33 + 3 unequal charges on the sphere S⁵ with the Coulomb repulsion 1/r

36 classical particles lie on the unit sphere in ℝ⁶: 33 of kind A with charge q = 1 and 3 of kind B with charge q = 2. A pair at chord distance r has the energy qq′ times 1/r. Enclose the lowest total energy E₀.

Bounds are rounded outwards (lower ones down, upper ones up). Unless stated otherwise, gaps come from the printed bounds.

With t = x·y = 1 − r²/2, two unit charges have f(t) = 1/(2 − 2t)^(1/2). The zonal polynomials of S⁵ are P₁ = t, P₂ = (6t² − 1)/5, P₃ = (8t³ − 3t)/5, P₄ = (80t⁴ − 48t² + 3)/35, … By the addition theorem, Σ_ij z_i z_j P_k(t_ij) ≥ 0 for any weights z.

First take z = q. Then any h = Σ c_k P_k ≤ f with c₁, c₂, … ≥ 0 gives E₀ ≥ [1521c₀ − 45h(1)]/2, as Σq = 39 and Σq² = 45. That is the Delsarte–Yudin problem for M = 169/5 ≈ 33.8 equal particles. If their low multipoles vanished, a particle's partners would have Σ t^j = M⟨t^j⟩ − 1, with the uniform average ⟨t^j⟩, that is −1, 4.6333, −1, 1.1125, −1, … The best h of degree m touches f at the nodes t of their Gauss or Radau rule, with weights w, and proves 22.5 Σ w f. The table uses the unrounded t and w.
m | t (w) | f(t) | lower bound
1 | −0.030 (32.8) | 0.6966 | 514.0
2 | −1 (4.26), 0.114 (28.54) | 0.5000, 0.7513 | 530.3
3 | −0.473 (13.69), 0.287 (19.11) | 0.5826, 0.8372 | 539.41
4 | −1 (0.56), −0.404 (14.61), 0.310 (17.63) | 0.5000, 0.5968, 0.8510 | 540.075

A single h touches f at the same t for all pairs, whatever their charges. Instead give pairs of the kinds a and b their own h_ab = c_ab + Σ G_k[a, b] P_k ≤ f. If the matrices G_k are positive semidefinite, each multipole term T_k = ½ Σ_ij q_i q_j G_k[a_i, a_j] P_k(t_ij) is nonnegative, and E is a constant plus Σ_pairs qq′(f − h_ab) + Σ T_k. A certificate of degree 4, checked in interval arithmetic, is
h_AA = 0.76149 + 0.4514 P₁ + 0.304 P₂ + 0.1679 P₃ + 0.0538 P₄
h_AB = 0.75692 + 0.431 P₁ + 0.2655 P₂ + 0.1222 P₃ + 0.025 P₄
h_BB = 0.75214 + 0.4116 P₁ + 0.2319 P₂ + 0.089 P₃ + 0.0117 P₄
The G_k pass an exact positivity test, with determinants 3.5×10⁻⁵, 7.4×10⁻⁶, 1.0×10⁻⁵, 4.5×10⁻⁶. The constant is qq′c_ab for each pair, less ½q² Σ_k G_k[a, a] for each particle:
E₀ ≥ 528 × 0.76149 + 198 × 0.75692 + 12 × 0.75214 − 16.5 × 0.9771 − 6 × 0.7442 = 540.37521.

Semidefinite programs give the best certificates. The middle columns are the dual optimum's nearest shell with at least 0.05 partners, as t (partners), and are uncertified.
degree | A around A | A around B | B around B | lower bound | seconds
1 | −0.022 (32) | −0.049 (33) | −0.077 (2) | 514.1 | 0.06
2 | 0.128 (27.8) | 0.081 (28.61) | 0.032 (2) | 530.4 | 0.09
4 | 0.347 (16.14) | 0.223 (20.21) | 0.111 (1.91) | 540.388 | 0.2
5 | 0.347 (16.14) | 0.223 (20.22) | 0.111 (1.91) | 540.388 | 0.2
9 | 0.347 (16.14) | 0.223 (20.22) | 0.111 (1.91) | 540.388 | 0.4
16 | 0.347 (16.14) | 0.223 (20.22) | 0.111 (1.91) | 540.388 | 0.8

The best of 800 numerical descents has its nearest pairs in these ranges (up to four in a row).
pairs | t (partners) | energy of all such pairs
A around A | 0.43 to 0.13 (16.55), −0.22 to −0.49 (13.33), −0.56 to −0.61 (1.52), −0.98 to −0.99 (0.61) | 390.4145
A around B | 0.32 to 0.29 (10), 0.2 to 0.17 (8), −0.33 (4), −0.41 to −0.45 (6) | 141.2173
B around B | 0.14 (2) | 9.1242
So 540.388 ≤ E₀ ≤ 540.756. Relative to the correlation energy (the 31.98 saved over random positions), the gap is 2.1% with a single h of degree 4, and with matrices 83% at degree 1, 32% at 2, 1.2% at 4, 1.2% at 5, 1.2% at 9 and 1.2% at 16.

From unrounded values, the last gap comes from f − h on AA pairs (45%), T₄ (23%), f − h on AB pairs (17%), T₃ (10%) and other terms, each no larger (5% in all). In the degree-16 certificate, the top eigenvectors of G₁, G₂, …, times the charges, weight a B 1.91, 1.75, 1.46, 0.93 times as much as an A, against the charge ratio 2.